Lowest level of an undecomino with free, attractive and hard walls

A B · ·
· C D E
F G H I
J · K ·

In the union of these 11 unit squares, a particle has the energy ∫|∇ψ|² + ∮αψ², so that ∂ψ/∂n + αψ = 0 on the boundary. Here α = ∞ (hard, ψ = 0) along the right of B; α = −2 along the top of AB, the bottom of G and the right of K; and α = 0 (free, or Neumann) on every other wall. Bound the lowest eigenvalue λ, in the continuum, and decide its sign. How does λ respond to a change of one wall?

Bounds are rounded outwards (lower ones down, upper ones up). Gaps come from the printed numbers.

Along a straight run of squares, the energy per unit probability is at least the lowest level of an interval with the same length and end coefficients.

direction | runs | length | α at the ends | level ≥
along x | AB | 2 | 0, ∞ | 0.616
along x | CDE | 3 | 0, 0 | 0
along x | FGHI | 4 | 0, 0 | 0
along x | J | 1 | 0, 0 | 0
along x | K | 1 | −2, 0 | −4.266
along y | A | 1 | −2, 0 | −4.266
along y | BCG | 3 | −2, −2 | −4.039
along y | DHK | 3 | 0, 0 | 0
along y | EI, FJ | 2 | 0, 0 | 0

No square's two runs are cheaper than K's, so slicing gives λ ≥ −4.266.

From above, try a piecewise bilinear ψ with these corner values:

18 13  0  ·  ·
 4  2  0  0  0
 0  0  0  0  0
 0  0  0  0  0
 0  0  0  0  ·

Summed over A to K, ∫|∇ψ|² = (1020 + 640 + 16 + 0 + 0 + 0 + 0 + 0 + 0 + 0 + 0)/6 = 838/3 and ∫ψ² = (3588 + 796 + 16 + 0 + 0 + 0 + 0 + 0 + 0 + 0 + 0)/36 = 1100/9. The integral of ψ² is 896/3 where α = −2. So λ ≤ −1431/550 ≤ −2.601.

Hersch's method gives each shared edge its own number p, and adds p∫ψ² over that edge to the energy on one side and −p∫ψ² on the other, which changes nothing in total. Each square then separates into intervals with these Robin coefficients at their ends (α at walls), and λ is at least the lowest square's level. The table gives each interval's two coefficients and its ground state, with rounded constants and coordinates measured within the square, and adds up the exact levels, each rounded down.

square | x ends: ground state | y ends: ground state | level ≥
A | (0, 0.86): cos(0.813x) | (0, −2): cosh(2.07y) | 0.661 − 4.266 = −3.605
B | (−0.86, ∞): sin(0.639(1−x)) | (2.18, −2): sinh(2.00y + 1.6) | 0.408 − 3.988 = −3.580
C | (0, 2.13): cos(1.10x) | (2.01, −2.18): cosh(2.18y + 1.6) | 1.200 − 4.763 = −3.563
D | (−2.13, 1.88): cosh(2.13(1−x) + 1.4) | (1.5, 0): cos(0.988(1−y)) | −4.554 + 0.976 = −3.578
E | (−1.88, 0): cosh(1.96(1−x)) | (0.28, 0): cos(0.506(1−y)) | −3.829 + 0.255 = −3.574
F | (0, −2.11): cosh(2.17x) | (1.81, 0): cos(1.05(1−y)) | −4.693 + 1.095 = −3.598
G | (2.11, 0.84): cos(1.48x − 0.96) | (−2, −2.01): cosh(2.40y − 1.2) | 2.181 − 5.778 = −3.597
H | (−0.84, 1.72): sinh(0.663(1−x) + 0.41) | (−0.86, −1.5): cosh(1.77y − 0.53) | −0.440 − 3.142 = −3.582
I | (−1.72, 0): cosh(1.81(1−x)) | (0, −0.28): cosh(0.555y) | −3.291 − 0.309 = −3.600
J | (0, 0): 1 | (0, −1.81): cosh(1.89y) | −3.587
K | (0, −2): cosh(2.07x) | (0, 0.86): cos(0.813y) | −4.266 + 0.661 = −3.605

Hence λ ≥ −3.605, set by A and K. Subdividing tightens this. Each row below uses the optimal p on its grid for the lower bound, and Rayleigh–Ritz with piecewise biquadratic functions for the upper one. The best trial state's kinetic energy is 4.06. Graded parts grow as 1:3:5:… from both ends.

parts per side | numbers p | functions | lower | upper | gap/kinetic energy | time
1 | 12 | 62 | −3.600 | −3.530 | 1.7% | 8 ms
2 equal | 68 | 212 | −3.594 | −3.580 | 0.34% | 20 ms
4 graded | 312 | 776 | −3.5890 | −3.5856 | 0.084% | 40 ms
8 graded | 1328 | 2960 | −3.58754 | −3.58675 | 0.019% | 0.1 s
16 graded | 5472 | 11552 | −3.58710 | −3.58687 | 0.0057% | 0.7 s

The attraction pulls λ below zero, which the bilinear trial state is the first to prove.

With a single wall changed, the same two methods give these enclosures of λ, for seven of the 16 walls.

wall | α | lower | upper
right of B | ∞ → 0 | −4.116 | −4.115
bottom of G | −2 → 0 | −3.588 | −3.586
right of K | −2 → 0 | −3.588 | −3.586
top of AB | −2 → 0 | −2.869 | −2.864
bottom of A | 0 → ∞ | −3.092 | −3.088
right of J | 0 → ∞ | −3.588 | −3.586
bottom of I | 0 → ∞ | −3.588 | −3.586